Spin-1 Ising chain, with J₁, J₂, L, W, D and h

An infinite chain has spins S = 0 or ±1. The energy is the sum over i of w = J₁Sᵢ₋₁Sᵢ + J₂Sᵢ₋₂Sᵢ + LSᵢ₋₂Sᵢ₋₁²Sᵢ + WSᵢ₋₂Sᵢ₋₁Sᵢ + DSᵢ² − hSᵢ. Bound the least energy per site, E₀, over all sequences, for (J₁, J₂, L, W, D, h) = (1, 3, −1, −2, 2, 3), (−1, 3, −3, 1, 1, 2) and (5, 3, 2, −8, 2, 1).

A sequence is a walk v → v′ on 9 states, the last two symbols, and w(x) is the cost of appending x. For any function u, u(v′) − u(v) telescopes, so E₀ ≥ min [w + u(v′) − u(v)] over all steps. Any cycle's mean cost is an upper bound, and the best u reaches the minimum mean cycle.

For (1, 3, −1, −2, 2, 3), no step is cheaper than appending + to −−, so E₀ ≥ −1 − 3 + 1 − 2 + 2 − 3 = −6. Howard's policy iteration chooses one step p from each state, at first the cheapest. It keeps the best cycle, reroutes the states that miss it, and solves u(v) = w − (cycle mean) + u(v′) along p. The next round takes the steps of least w + u(v′). The table gives each round's p, after rerouting, and its u.

v | w(+) | w(0) | w(−) | p₁ | u₁ | p₂ | u₂ | p₃ | u₃
++ | 0 | 0 | 4 | + | 0 | 0 | 1/3 | 0 | 1/2
+0 | 2 | 0 | 2 | 0 | −1 | 0 | 0 | − | 0
+− | 2 | 0 | 2 | 0 | −4 | 0 | −3 | 0 | −5/2
0+ | 0 | 0 | 4 | + | 0 | 0 | 1/3 | 0 | 1/2
00 | −1 | 0 | 5 | + | −1 | + | −1/3 | + | 0
0− | −2 | 0 | 6 | + | −2 | 0 | −3 | 0 | −5/2
−+ | 0 | 0 | 4 | + | 0 | 0 | 1/3 | 0 | 1/2
−0 | −4 | 0 | 8 | + | −4 | + | −10/3 | + | −3
−− | −6 | 0 | 10 | + | −6 | + | −16/3 | + | −5

Gaps are relative to the full range of the energy per site, from the minimum to the maximum mean cycle, 21/2.
Round 1: repeating (+) gives E₀ ≤ 0. The worst step, 0− → −0, gives E₀ ≥ −4 + 2 = −2, a gap of 19%.
Round 2: repeating (0+0) gives E₀ ≤ −1/3. The worst step, +0 → 0−, gives E₀ ≥ 2 − 3 = −1, a gap of 6.3%.
Round 3: repeating (−0+0) gives E₀ ≤ −1/2. Take u = u₃. Then no excess Δ = w + u(v′) − u(v) + 1/2 is negative:

v | u | Δ(+) | Δ(0) | Δ(−)
++ | 1/2 | 1/2 | 0 | 3/2
+0 | 0 | 3 | 1/2 | 0
+− | −5/2 | 11/2 | 0 | 0
0+ | 1/2 | 1/2 | 0 | 3/2
00 | 0 | 0 | 1/2 | 3
0− | −5/2 | 3/2 | 0 | 4
−+ | 1/2 | 1/2 | 0 | 3/2
−0 | −3 | 0 | 7/2 | 9
−− | −5 | 0 | 5/2 | 21/2

Δ vanishes along −0 → 0+ → +0 → 0− → −0, which repeats (+0−0), so E₀ = (D − J₂)/2 = −1/2. No other cycle ties. A cheapest fault, …(+0−0) ++0−0 (+0−0)…, pays 1/2 on 0+ → ++. Now vary h ≥ 0 alone. As E₀ is concave, certificates at the crossings and limits (not shown) prove the whole table.

a ground state | E₀ | range
(+−−) | (h − 3)/3 | 0 ≤ h ≤ 3/2
(+0−0) | −1/2 | 3/2 ≤ h ≤ 7/2
(+) | 3 − h | h ≥ 7/2

For (−1, 3, −3, 1, 1, 2), no step is cheaper than appending + to −0, so E₀ ≥ −3 + 1 − 2 = −4.

v | w(+) | w(0) | w(−) | p₁ | u₁ | p₂ | u₂ | p₃ | u₃ | p₄ | u₄
++ | −1 | 0 | 3 | + | 0 | + | 0 | + | 0 | 0 | 0
+0 | 2 | 0 | 0 | 0 | 0 | 0 | 0 | − | −2 | − | −6/5
+− | −1 | 0 | 3 | + | −2 | 0 | −3 | 0 | −3 | 0 | −12/5
0+ | −2 | 0 | 4 | + | −1 | + | −1 | + | −1 | + | −4/5
00 | −1 | 0 | 3 | + | −1 | + | −1 | + | −1 | + | −3/5
0− | 0 | 0 | 2 | + | −1 | 0 | −3 | 0 | −3 | 0 | −12/5
−+ | −3 | 0 | 5 | + | −2 | + | −2 | + | −2 | + | −9/5
−0 | −4 | 0 | 6 | + | −4 | + | −4 | + | −4 | + | −18/5
−− | 1 | 0 | 1 | 0 | −3 | 0 | −3 | 0 | −3 | 0 | −12/5

Gaps are relative to the full range, 21/5.
Round 1: repeating (+) gives E₀ ≤ −1. The worst step, 0− → −0, gives E₀ ≥ −4 + 1 = −3, a gap of 48%.
Round 2: repeating (+) gives E₀ ≤ −1. The worst step, +0 → 0−, gives E₀ ≥ −3, a gap of 48%.
Round 3: repeating (+) gives E₀ ≤ −1. The worst step, ++ → +0, gives E₀ ≥ −2, a gap of 24%.
Round 4: repeating (0−0++) gives E₀ ≤ −6/5. Take u = u₄. Then no excess Δ = w + u(v′) − u(v) + 6/5 is negative:

v | u | Δ(+) | Δ(0) | Δ(−)
++ | 0 | 1/5 | 0 | 9/5
+0 | −6/5 | 18/5 | 9/5 | 0
+− | −12/5 | 4/5 | 0 | 21/5
0+ | −4/5 | 0 | 4/5 | 18/5
00 | −3/5 | 0 | 6/5 | 12/5
0− | −12/5 | 9/5 | 0 | 16/5
−+ | −9/5 | 0 | 9/5 | 28/5
−0 | −18/5 | 0 | 21/5 | 42/5
−− | −12/5 | 14/5 | 0 | 11/5

Δ vanishes along −0 → 0+ → ++ → +0 → 0− → −0, which repeats (++0−0), so E₀ = (J₁ − 2J₂ + 3D − h)/5 = −6/5. No other cycle ties. A cheapest fault, …(++0−0) +++0−0 (++0−0)…, pays 1/5 on ++ → ++. Now vary h ≥ 0 alone.

a ground state | E₀ | range
(+0−0) | −1 | 0 ≤ h ≤ 1
(++0−0) | (−4 − h)/5 | 1 ≤ h ≤ 9/4
(+) | 1 − h | h ≥ 9/4

For (5, 3, 2, −8, 2, 1), no step is cheaper than appending + to −−, so E₀ ≥ −5 − 3 − 2 − 8 + 2 − 1 = −17.

v | w(+) | w(0) | w(−) | p₁ | u₁ | p₂ | u₂
++ | 3 | 0 | 1 | − | 10 | − | 10
+0 | 4 | 0 | 0 | 0 | 26 | − | 18
+− | 9 | 0 | −5 | − | 0 | − | 0
0+ | 6 | 0 | −2 | − | 7 | − | 7
00 | 1 | 0 | 3 | + | 17 | + | 17
0− | −4 | 0 | 8 | + | 9 | + | 9
−+ | 9 | 0 | −5 | − | 4 | − | 4
−0 | −2 | 0 | 6 | + | 14 | + | 14
−− | −17 | 0 | 21 | + | −4 | + | −4

Gaps are relative to the full range, 30.
Round 1: repeating (−+−) gives E₀ ≤ −9. The worst step, +0 → 0−, gives E₀ ≥ 9 − 26 = −17, a gap of 27%.
Round 2: repeating (−+−) gives E₀ ≤ −9. Take u = u₂. Then no excess Δ = w + u(v′) − u(v) + 9 is negative:

v | u | Δ(+) | Δ(0) | Δ(−)
++ | 10 | 12 | 17 | 0
+0 | 18 | 2 | 8 | 0
+− | 0 | 22 | 23 | 0
0+ | 7 | 18 | 20 | 0
00 | 17 | 0 | 9 | 4
0− | 9 | 0 | 14 | 4
−+ | 4 | 24 | 23 | 0
−0 | 14 | 0 | 12 | 10
−− | −4 | 0 | 27 | 30

Δ vanishes along −− → −+ → +− → −−, which repeats (+−−), so E₀ = (3W + 3D + h − J₁ − J₂ − L)/3 = −9. No other cycle ties. A cheapest fault, …(+−−) +−+−− (+−−)…, pays 22 on +− → −+. Now vary W alone.

a ground state | E₀ | range
(+−−) | W − 1 | W ≤ −2
(++−−) | −3 | −2 ≤ W ≤ 4/3
(++−) | (−5 − 3W)/3 | W ≥ 4/3